Li₃He¹⁰⁺ as a puckered square: a lower bound from the local energy, built term by term

An electron moves around these fixed nuclei, with positions (x, y, z) in bohr:
  1: charge 2 at (0.79, 0, 0.25)
  2: charge 3 at (0.14, 0.65, −0.17)
  3: charge 3 at (0.14, −0.65, −0.17)
  4: charge 3 at (−0.51, 0, 0.25)
E is the ground-state energy. In atomic units, without the constant repulsion between the nuclei, H = −∇²/2 + V, where V is the sum over the nuclei of −(charge)/(distance from the nucleus). Write Δ for ∇².
A variational calculation with many Gaussians gives E ≈ −13.31 (computed). The task is to prove a lower bound without a basis set.

Terms that are alike share a coefficient, and are written as sums:
  Σ is over all the nuclei
  Σ_A is over nucleus 1
  Σ_B is over nuclei 2 and 3
  Σ_C is over nucleus 4
  Σ_K is over the pairs (1, 2) and (1, 3), 1.0 apart
  Σ_L is over the pairs (2, 4) and (3, 4), 1.0 apart
  Σ_N is over the pair (2, 3), 1.3 apart
  Σ_U is over the triples (1, 2, 4) and (1, 3, 4)
Inside a sum, a, b and d are the electron's distances from the first, second and third nucleus. So |∇a| = 1 and Δa = 2/a, and c = ∇a·∇b is the cosine of the angle between the directions to the two nuclei. Also r² = x² + y² + z².

The local energy of φ = exp(−S) is
  W = Hφ/φ = V + ΔS/2 − |∇S|²/2.
For any state ψ, integration by parts gives ⟨ψ|H − W|ψ⟩ = ∫|∇ψ − ψ∇φ/φ|²/2 ≥ 0, so E ≥ inf W (Barta's inequality). Here S must be finite inside the region. It may have cusps, but no kink across a surface, which would add a delta function to W. W is concave in the coefficients of S, so optimizing them is a convex problem with one constraint for each configuration, and only a few constraints are active. Adding a multiple of f to S changes W at the rate Δf/2 − ∇S·∇f. It can raise the best bound by at most its coefficient times the sum of these rates, weighted by the active constraints' Lagrange multipliers. Limits are for ε → 0⁺. Where W diverges, the constraint is that its leading coefficient is not negative, and the rates are those of that coefficient. The rates use the printed coefficients. Multipliers and optimized values are only computed. The multipliers add up to 1, apart from those where W diverges, and negligible ones are left out. “Proved” means that W ≥ the bound was verified for all configurations by interval arithmetic on boxes, with 1/r as a coordinate far away, and with each pole bounded through its coefficient. Proved bounds are rounded down, and the gaps and their percentages come from the bounds and E as printed.

Start with S = α Σ_A(a) + β Σ_B(a) + γ Σ_C(a), a product of orbitals on all the nuclei. W's poles at the nuclei must not be negative, so α ≥ 2, β ≥ 3 and γ ≥ 3. But far away all the ∇a are parallel, so |∇S|² tends to at least 121, and the best bound is only −121/2. S needs each cusp only near its own nucleus.

Each new term comes from a scan of simple ones, with additive constants sized from the variational calculation. Every candidate in turn is added, with all the coefficients roughly optimized, and one is picked by how close its bound comes to the computed E, with a penalty for a long formula. The other candidates shown are sampled afterwards, favouring those that gain, but leaving out any that beat it or nearly tie. Pairs of the candidates shown are tried too, though some may be skipped. A pair is kept only if it looks clearly better than those tried that include the term picked and have no tiny coefficient. The search also tries dropping a term that it added earlier. These tries are reported only when they are adopted.

Round 1. About 350 candidates are tried for a term δf, including these:
  f = ln(0.5 Σ_A(exp(−1.5a)) + Σ_B(exp(−1.5a)) + Σ_C(exp(−1.5a))).
  f = Σ_C(a²/(2 + a)), Δf = Σ_C(6/(2 + a) − 6a/(2 + a)² + 2a²/(2 + a)³).
  f = x/√(0.05 + r²), Δf = 3r²x/((0.05 + r²)²√(0.05 + r²)) − 5x/((0.05 + r²)√(0.05 + r²)).
  f = ln(30 Σ_A(exp(−1.5a)) + Σ_B(exp(−1.5a)) + Σ_C(exp(−1.5a))).
  f = 1/Σ(a), for which, with m for the sum, ∇m = Σ((1)∇a), Δm = Σ(2/a) and Δf = 2|∇m|²/m³ − Δm/m².
  f = Σ_K(ln(0.5 + ab)), Δf = Σ_K(2a/(b(0.5 + ab)) + 2b/(a(0.5 + ab)) + 2c/(0.5 + ab) − a²/(0.5 + ab)² − b²/(0.5 + ab)² − 2abc/(0.5 + ab)²).
With all the coefficients optimized again:
  f | best δ | bound
  ln(0.5 Σ_A(exp(−1.5a)) + Σ_B(exp(−1.5a)) + Σ_C(exp(−1.5a))) | −3.4 | −13.9
  Σ_C(a²/(2 + a)) | −2.2 | −47.3
  x/√(0.05 + r²) | no gain (meaning under about 1% of what is left to gain)
  ln(30 Σ_A(exp(−1.5a)) + Σ_B(exp(−1.5a)) + Σ_C(exp(−1.5a))) | −19 | −18.6
  1/Σ(a) | −3.6 | −47.6
  Σ_K(ln(0.5 + ab)) | 3.1 | −26.5
Keep ln(0.5 Σ_A(exp(−1.5a)) + Σ_B(exp(−1.5a)) + Σ_C(exp(−1.5a))), so that S = α Σ_A(a) + β Σ_B(a) + γ Σ_C(a) + δ ln(0.5 Σ_A(exp(−1.5a)) + Σ_B(exp(−1.5a)) + Σ_C(exp(−1.5a))).
With δ = −3.4, γ = −0.17, β = −0.3 and α = −0.08, E ≥ −13.88 is proved, which leaves a gap of 0.57 to the computed E.
At the optimum, the active constraints are:
  (1) (−0.35, 0, 0.47), 0.27 from nucleus 4: multiplier 0.48
  (2) (0.16, 0.55, −0.39), 0.24 from nucleus 2: multiplier 0.39
  (3) (−0.59, 0, 0), 0.26 from nucleus 4: multiplier 0.13

Round 2. About 340 candidates are tried for a term ηf, including these:
  f = z/√(0.2 + r²), Δf = 3r²z/((0.2 + r²)²√(0.2 + r²)) − 5z/((0.2 + r²)√(0.2 + r²)).
  f = Σ_K((a − b)²), Δf = Σ_K(12 − 4a/b − 4b/a − 4c).
  f = ln(Σ(1/(1 + a))), for which, with m for the sum, ∇m = Σ((−1/(1 + a)²)∇a), Δm = Σ(2/(1 + a)³ − 2/(a(1 + a)²)) and Δf = Δm/m − |∇m|²/m².
  f = ln(Σ_A(exp(−3a)) + 30 Σ_B(exp(−3a)) + Σ_C(exp(−3a))).
  f = y²/√(0.2 + r²), Δf = −7y²/((0.2 + r²)√(0.2 + r²)) + 3r²y²/((0.2 + r²)²√(0.2 + r²)) + 2/√(0.2 + r²).
  f = Σ_L(1/(a + b)), Δf = Σ_L(−2/(a(a + b)²) − 2/(b(a + b)²) + 4(1 + c)/(a + b)³).
With all the coefficients optimized again:
  f | rates at (1), (2), (3) | weighted sum | best η | bound
  z/√(0.2 + r²) | −4.54, 4.06, 3.24 | −0.17 | no gain
  Σ_K((a − b)²) | 2.5, −0.25, −1.4 | 0.92 | 0.056 | −13.84
  ln(Σ(1/(1 + a))) | 0.097, 0.13, 0.17 | 0.12 | 1.6 | −13.68
  ln(Σ_A(exp(−3a)) + 30 Σ_B(exp(−3a)) + Σ_C(exp(−3a))) | 3.2, −2.6, 2.2 | 0.81 | 0.12 | −13.80
  y²/√(0.2 + r²) | 1.4, 0.80, 1.4 | 1.2 | 0.10 | −13.77
  Σ_L(1/(a + b)) | 1.9, 1.7, 1.1 | 1.7 | 0.071 | −13.78
Keep ln(Σ(1/(1 + a))), so that S = α Σ_A(a) + β Σ_B(a) + γ Σ_C(a) + δ ln(0.5 Σ_A(exp(−1.5a)) + Σ_B(exp(−1.5a)) + Σ_C(exp(−1.5a))) + η ln(Σ(1/(1 + a))).
With η = 1.5, δ = −3.75, γ = −0.07, β = −0.204 and α = 0.02, E ≥ −13.7 is proved, which leaves a gap of 0.39.
At the optimum, the active constraints are:
  (1) (−0.38, 0, 0.59), 0.36 from nucleus 4: multiplier 0.382
  (2) (0.11, 0, 0.08), 0.64 from nucleus 4: multiplier 0.33
  (3) (−0.69, 0, −0.04), 0.34 from nucleus 4: multiplier 0.28
  (4) (0.19, 0.59, −0.42), 0.26 from nucleus 2: multiplier 0.008
  (5) (0.14 + ε, 0.65, −0.17), on nucleus 2: εW → β − 1.02δ − 0.412η − 3 (to three digits), multiplier 0.73

Round 3. About 340 candidates are tried for a term ζf, including these:
  f = Σ_L(1/(0.5 + ab)), Δf = Σ_L(−2a/(b(0.5 + ab)²) − 2b/(a(0.5 + ab)²) − 2c/(0.5 + ab)² + 2a²/(0.5 + ab)³ + 2b²/(0.5 + ab)³ + 4abc/(0.5 + ab)³).
  f = Σ_L(1/(0.05 + ab)), Δf = Σ_L(−2a/(b(0.05 + ab)²) − 2b/(a(0.05 + ab)²) − 2c/(0.05 + ab)² + 2a²/(0.05 + ab)³ + 2b²/(0.05 + ab)³ + 4abc/(0.05 + ab)³).
  f = ln(Σ_A(exp(−3a)) + 30 Σ_B(exp(−3a)) + Σ_C(exp(−3a))).
  f = y²/(0.5 + r²), Δf = 2/(0.5 + r²) − 14y²/(0.5 + r²)² + 8r²y²/(0.5 + r²)³.
  f = Σ_N((a − b)²/(a + b)²), Δf = Σ_N(4(a − b)/(a(a + b)²) − 4(a − b)/(b(a + b)²) + 4(1 − c)/(a + b)² − 4(a − b)²/(a(a + b)³) − 4(a − b)²/(b(a + b)³) + 12(1 + c)(a − b)²/(a + b)⁴).
  f = ln(Σ_A(exp(−4a)) + 30 Σ_B(exp(−4a)) + Σ_C(exp(−4a))).
  f = Σ_L(ln(0.05 + (a − b)²)), Δf = Σ_L(4(a − b)/(a(0.05 + (a − b)²)) − 4(a − b)/(b(0.05 + (a − b)²)) + 4(1 − c)/(0.05 + (a − b)²) + 8(a − b)²(c − 1)/(0.05 + (a − b)²)²).
With all the coefficients optimized again:
  f | rates at (1), (2), (3), (4), (5) | weighted sum | best ζ | bound
  Σ_L(1/(0.5 + ab)) | 6.4, −1.3, 5.6, 3.4, −4.0 | 0.69 | 0.011 | −13.68
  Σ_L(1/(0.05 + ab)) | 43, 1.2, 46, 37, −400 | −260 | no gain
  ln(Σ_A(exp(−3a)) + 30 Σ_B(exp(−3a)) + Σ_C(exp(−3a))) | 5.6, −0.093, 4.5, −0.95, −2.9 | 1.2 | 0.11 | −13.59
  y²/(0.5 + r²) | 1.0, 1.9, 1.0, 0.15, 0 | 1.3 | 0.11 | −13.57
  Σ_N((a − b)²/(a + b)²) | 0.26, 1.8, 0.33, 1.2, −3.1 | −1.5 | no gain
  ln(Σ_A(exp(−4a)) + 30 Σ_B(exp(−4a)) + Σ_C(exp(−4a))) | 7.9, 1.7, 6.9, −1.6, −4.0 | 2.6 | 0.059 | −13.60
  Σ_L(ln(0.05 + (a − b)²)) | −7.2, 78, −6.9, 5.2, −1.9 | 20 | 0.00065 | −13.68
Keep y²/(0.5 + r²), so that S = α Σ_A(a) + β Σ_B(a) + γ Σ_C(a) + δ ln(0.5 Σ_A(exp(−1.5a)) + Σ_B(exp(−1.5a)) + Σ_C(exp(−1.5a))) + η ln(Σ(1/(1 + a))) + ζy²/(0.5 + r²).
With ζ = 0.11, η = 1.64, δ = −3.83, γ = −0.12, β = −0.22 and α = 0.02, E ≥ −13.58 is proved, which leaves a gap of 0.27.

So far, S = 0.02 Σ_A(a) − 0.22 Σ_B(a) − 0.12 Σ_C(a) − 3.83 ln(0.5 Σ_A(exp(−1.5a)) + Σ_B(exp(−1.5a)) + Σ_C(exp(−1.5a))) + 1.64 ln(Σ(1/(1 + a))) + 0.11y²/(0.5 + r²)
gives E ≥ −13.58. The gap is 2.0% of the binding energy, −E.

The search went further. Those steps are left out, as each gained little or was not proved, but they did lead to a better bound. The best one proved is E ≥ −13.495, which leaves a gap of 0.19, and comes from
  S = 0.033 Σ_A(a) − 0.219 Σ_B(a) − 0.11 Σ_C(a) − 3.6 ln(0.5 Σ_A(exp(−1.5a)) + Σ_B(exp(−1.5a)) + Σ_C(exp(−1.5a))) + 1.7 ln(Σ(1/(1 + a))) + 0.12y²/(0.5 + r²) + 0.08x²y²/(0.2 + r²)² + 0.025 Σ_U(ln(a² + b² + d²)) − 0.09 ln(0.2 Σ_A(exp(−3a)) + Σ_B(exp(−3a)) + Σ_C(exp(−3a))).